Quantum bond vibrations in a C₁₄H₈²⁺ skeleton with three five-membered rings and one six-membered ring

In a Su–Schrieffer–Heeger model without Coulomb terms, 12 π electrons in all, each of spin ½, move on 14 carbon atoms, bonded along 1–2–3–4–5–6–7–8–9–10–11–12–13–14–9, 1–5, 3–10, 4–8. The one-electron matrix h has −t on each of the 17 bonds, and each t is the coordinate of its own untruncated oscillator, with the potential (t − 1)²/κ and the quantum ω. In units of an unstrained bond's hopping, κ = 0.8 and ω = 0.2. Enclose the ground energy E, counted from the free oscillators' zero-point energy.

Bounds are rounded outwards (lower ones down, upper ones up), and both terms of a bond's energy are rounded so as to lower it. The tables' gaps come from the printed numbers.

At t = 1, det(x + h) = (x − 1)(x + 1)(x⁴ + 2x³ − 3x² − 5x + 1)(x⁸ − 2x⁷ − 9x⁶ + 17x⁵ + 22x⁴ − 42x³ − 7x² + 25x − 7). The occupied Hückel levels are −2.603, −1.976, −1.596, −1.338, −1.000, −0.631, which before rounding give −18.287. A Lewis structure that doubles 1–5, 2–3, 4–8, 6–7, 9–14, 10–11, at t = 1.8, gives E ≤ −6·2.8 = −16.8.

At any geometry the electrons' energy is at least −tr|X| − 2μ, with X = h − μ, and tr|X| ≤ tr(A + XA⁻¹X)/2 for every matrix A > 0. That is quadratic in the t's, so H lies above a set of softened harmonic oscillators. For μ = 0 and a diagonal A, each atom adds −A/2. A bond gains −ct², with c the mean of 1/A on its two atoms, and its ground energy is −c/(1 − κc) + (ω/2)(√(1 − κc) − 1).
A = 2.4, as in McClelland's bound, gives E ≥ −14·1.2 − 17(0.625 + 0.0184) = −27.7378. Better, take A = 2.2 on the eight atoms with two bonds and 2.6 on the six atoms with three bonds:
five bonds of type 2–2: c = 5/11, 1 − κc = 7/11, energy −0.7143 − 0.0203
six bonds of type 2–3: c = 60/143, 1 − κc = 95/143, energy −0.6316 − 0.0185
six bonds of type 3–3: c = 5/13, 1 − κc = 9/13, energy −0.5556 − 0.0168
So E ≥ −(8·2.2 + 6·2.6)/2 − 5·0.7346 − 6·0.6501 − 6·0.5724 = −27.608.

From above, relaxing the bonds to t = 1 + κp, with p the bond order, moves the levels to −3.63, −2.91, −2.22, −2.00, −1.50, −1.09, at an elastic cost of 4.260. From the unrounded levels, that determinant gives E ≤ −22.456, and mixing in states with one phonon and one electron–hole pair gives E ≤ −22.601 (30 ms). The unrounded levels' HOMO–LUMO gap goes from 0.213 to 0.630. The tables give upper minus lower bound relative to the upper bound's gain over Hückel, here 4.314. The choice A = |X|, with μ at the Fermi level, makes the inequality exact at one geometry. At the relaxed one its diagonal is 1.90, 1.79, 2.15, 2.01, 2.09, 1.90, 1.79, 2.15, 2.23, 2.23, 1.99, 2.02, 2.02, 1.99. The first two rows are worked above, and the last bound is a separate certificate with a full matrix A.
A | E ≥ | gap
a number | −27.7378 | 119%
by number of bonds | −27.608 | 116%
|X| with every t ≈ 1.43 | no bound: the oscillators are unstable | undefined
|X| at the relaxed geometry | no bound: the oscillators are unstable | undefined
optimized (10 ms) | −23.298 | 16%

The optimized A leaves frequencies of 0.32 to 0.82 times ω. Against the determinant it loses 0.842, 18% of that in the potential's minimum and 82% in zero-point energy, while the phonon admixture gains 0.145. Uncertified:
bonds | Hückel p | relaxed t | mean t in the lower bound
1–2, 6–7 | 0.63 | 1.46 | 1.49
1–5, 5–6 | 0.53 | 1.49 | 1.42
2–3, 7–8 | 0.42 | 1.39 | 1.39
3–4, 4–8 | 0.59 | 1.50 | 1.39
3–10, 8–9 | 0.41 | 1.24 | 1.32
4–5 | 0.30 | 1.04 | 1.25
9–10 | 0.50 | 1.45 | 1.36
9–14, 10–11 | 0.63 | 1.55 | 1.49
11–12, 13–14 | 0.63 | 1.48 | 1.50
12–13 | 0.65 | 1.57 | 1.50

one change | range of relaxed t | E ≥, relaxed A | E ≥, optimized A | E ≤ | gap
ω = 0.03 | as above | unstable | −22.656 | −22.481 | 4.2%
ω = 0.3 | as above | unstable | −23.625 | −22.660 | 22%
ω = 0.5 | as above | unstable | −24.216 | −22.762 | 32%
ω = 1 | as above | unstable | −25.487 | −22.957 | 54%
κ = 0.1 | 1.03 to 1.07 | −18.977 | −18.958 | −18.827 | 24%
κ = 0.2 | 1.05 to 1.13 | −19.658 | −19.601 | −19.366 | 22%
κ = 0.3 | 1.06 to 1.20 | −20.335 | −20.230 | −19.903 | 20%
κ = 1.2 | 0.98 to 1.87 | unstable | −25.730 | −24.782 | 15%
κ = 1.5 | 0.91 to 2.10 | unstable | −27.566 | −26.428 | 14%